Handy–Bessis bounds for the potential 2/r + 0.5r + 2r² (four dimensions, ℓ = 0)

A particle in four dimensions has H = ½p² + V(r), with V = 2/r + 0.5r + 2r² and ħ = m = 1. Its angular momentum is ℓ = 0. Bound the lowest level of this sector, E₀.

Bounds, including derived ones, are rounded outwards (lower ones down, upper ones up). Widths and widening factors come from the printed numbers, and keep two significant digits.

The reduced radial function u obeys −0.5u″ + Uu = Eu, with U = 0.375r⁻² + 2r⁻¹ + 0.5r + 2r², and vanishes at the origin like r^(3/2). The lowest state has no node, so μₜ = ∫rᵗ Gu dr, with G = r^(3/2), are the moments of a positive measure. For a test function Gh, (H − E)Gh = GR with
  R = −0.5h″ − 1.5r⁻¹h′ + (2r² + 0.5r + 2r⁻¹ − E)h.
At E = E₀, ∫GRu dr = 0. Taking h = rᵗ gives
  2μₜ₊₂ + 0.5μₜ₊₁ − Eμₜ + 2μₜ₋₁ − 0.5t(t + 2)μₜ₋₂ = 0
With μ₀ = 1, in terms of E, μ₁ and μ₋₁,
  μ₂ = 0.5E − 0.25μ₁ − μ₋₁
  μ₃ = (−16 − 2E + μ₁ + 8Eμ₁ + 16μ₋₁)/16
  μ₄ = (144 + 2E + 16E² − 65μ₁ − 16Eμ₁ − 16μ₋₁ − 32Eμ₋₁)/64
  μ₅ = (−144 − 258E − 32E² + 1089μ₁ + 24Eμ₁ + 64E²μ₁ + 272μ₋₁ + 160Eμ₋₁)/256

Their Hankel matrix must be positive, also when weighted by r⁻¹. For instance,
  μ₂ − μ₁² = 0.5E − 0.25μ₁ − μ₋₁ − μ₁² ≥ 0
  μ₁μ₃ − μ₂² = −0.25E² − μ₁ + 0.125Eμ₁ + Eμ₋₁ + 0.5Eμ₁² + 0.5μ₁μ₋₁ − μ₋₁² ≥ 0
Where that fails, some h has R > 0, which the integral above forbids at E₀. At E = 5.8,
  h = r² − 4r + 4.4
  h′ = 2r − 4
  h″ = 2
  R = 2r⁴ − 7.5r³ + r² + 27.4r − 37.52 + 14.8r⁻¹
R is positive for r > 0, with minimum 0.18 at r ≈ 0.991. As h > 0 too, the local energy E + R/h exceeds E, and E₀ > 5.8 (Barta).
At E = 7.8,
  h = r⁴ − 6.5r³ + 14r² − 9r − 1.9
  h′ = 4r³ − 19.5r² + 28r − 9
  h″ = 12r² − 39r + 28
  R = 2r⁶ − 12.5r⁵ + 16.95r⁴ + 41.7r³ − 142.5r² + 146r − 59.18 + 9.7r⁻¹
R is positive for r > 0, with minimum 0.044 at r ≈ 1.56. Here h changes sign at r ≈ 1.91. Kept only where h < 0, so that hR < 0, the test function is a trial state of energy below E, so E₀ < 7.8.
The table has the best bounds found as more moments are used, each with an exactly checked h. Diagonalization guides the search for E. The interval's width is relative to the first excitation energy in this sector, E₁ − E₀ ≈ 3.94.

moments up to | matrix size | E₀ | width | seconds
r² | 2 | ≥ 4.1 | — | 0.02
r⁴ | 3 | ≥ 6.0 | — | 0.02
r⁶ | 4 | [6.1, 7.5] | 0.36 | 0.03
r⁸ | 5 | [6.62, 7.06] | 0.11 | 0.03
r¹⁰ | 6 | [6.799, 6.88] | 0.021 | 0.03
r¹² | 7 | [6.802, 6.8234] | 0.0054 | 0.04
r¹⁴ | 8 | [6.8175, 6.8218] | 0.0011 | 0.05
r¹⁶ | 9 | [6.81916, 6.81969] | 1.3×10⁻⁴ | 0.09
r²⁰ | 11 | [6.819350, 6.819376] | 6.6×10⁻⁶ | 0.1
r²⁴ | 13 | [6.81935890, 6.81935948] | 1.5×10⁻⁷ | 0.2

With moments up to r¹⁰: leaving out the matrix weighted by r⁻¹ widens the interval to [0.7, 13.9], by a factor of 160. Any positive factor may multiply both the measure and the test function, which changes the recursion. With moments up to r¹⁰, and factors scaled to the diagonalized state's size:

factor | E₀ | width
exp(−0.8r) | [6.777, 6.831] | 0.014
exp(−2r) | [6.814, 6.842] | 0.0071
exp(−5r) | [6.814, 6.837] | 0.0058
exp(−0.3r²) | [6.809, 6.8236] | 0.0037
exp(−r²) | [6.8193585, 6.81935951] | 2.6×10⁻⁷
exp(−2r²) | ≤ 6.842 | —

With the factor exp(−r²),
  R = −0.5h″ + (2r − 1.5r⁻¹)h′ + (0.5r + 4 + 2r⁻¹ − E)h
  0.5μₜ₊₁ + [2(t + 2) − E]μₜ + 2μₜ₋₁ − 0.5t(t + 2)μₜ₋₂ = 0
At E = 6.79,
  h = r³ − 30r² + 300r + 230
  h′ = 3r² − 60r + 300
  h″ = 6r − 60
  R = 0.5r⁴ − 11.79r³ + 115.7r² − 189.5r + 78.3 + 10r⁻¹
R is positive for r > 0, with minimum 3.2 at r ≈ 1.01. Also h > 0, so E₀ > 6.79.
At E = 6.822,
  h = r³ + 10r² − 108r − 76.5
  h′ = 3r² + 20r − 108
  h″ = 6r + 20
  R = 0.5r⁴ + 8.178r³ − 40.22r² + 63.026r − 40.117 + 9r⁻¹
R is positive for r > 0, with minimum 0.035 at r ≈ 0.634. Here h changes sign at r ≈ 7.00, so E₀ < 6.822.

moments up to | E₀ with this factor | width | seconds
r² | ≥ 6.74 | — | 0.02
r⁴ | [6.800, 6.8215] | 0.0055 | 0.04
r⁶ | [6.8186, 6.81943] | 2.1×10⁻⁴ | 0.04
r⁸ | [6.819338, 6.8193617] | 6.0×10⁻⁶ | 0.03
r¹⁰ | [6.8193585, 6.81935951] | 2.6×10⁻⁷ | 0.04

Together, these bounds put E₀ in [6.81935890, 6.81935948].

Perturbation theory about the Coulomb potential −3/r, whose lowest state is r^(3/2) exp(−2r), multiplies that state by 1 + h₁ + h₂ + …, with
  h₁ = (40r − 9r² − 4r³)/12
  h₂ = (54475r² − 26200r³ − 6140r⁴ + 3456r⁵ + 640r⁶)/11520
Its partial sums, of the terms as rounded, compare with the best bounds on E₀ as follows.

order | energy term | sum | (sum − nearer bound)/(E₁ − E₀)
0 and 1 | 23/3 ≈ 7.667 | 7.667 | 0.22
2 | −1295/576 ≈ −2.248 | 5.419 | −0.36
3 | 23615/2304 ≈ 10.250 | 15.669 | 2.2
4 | ≈ −137.320 | −121.651 | −33

Let E* be the lowest level for ℓ = 1. With test functions r^(5/2) exp(−r²) h,
  R = −0.5h″ + (2r − 2.5r⁻¹)h′ + (0.5r + 6 + 2r⁻¹ − E)h
  0.5μₜ₊₁ + [2(t + 3) − E]μₜ + 2μₜ₋₁ − 0.5t(t + 4)μₜ₋₂ = 0
  μ₋₁ = −3 + 0.5E − 0.25μ₁
  μ₂ = −19 + 2.5E − 17.25μ₁ + 2Eμ₁
  μ₃ = 392 − 88E + 5E² + 341μ₁ − 74.5Eμ₁ + 4E²μ₁
At E = 8.42,
  h = r³ − 17r² + 87r + 109
  h′ = 3r² − 34r + 87
  h″ = 6r − 34
  R = 0.5r⁴ − 4.92r³ + 18.64r² − 26.54r + 12.22 + 0.5r⁻¹
R is positive for r > 0, with minimum 0.17 at r ≈ 1.20. Also h > 0, so E* > 8.42.
At E = 8.432,
  h = r³ + 3000r² − 17000r − 21100
  h′ = 3r² + 6000r − 17000
  h″ = 6r + 6000
  R = 0.5r⁴ + 1503.568r³ − 3794r² + 2783.5r − 684.8 + 300r⁻¹
R is positive for r > 0, with minimum 41 at r ≈ 1.21. Here h changes sign at r ≈ 6.70, so E* < 8.432.
Moments up to r¹⁰ put E* in [8.42432996, 8.42433023], and E* − E₀ in [1.60497048, 1.60497133].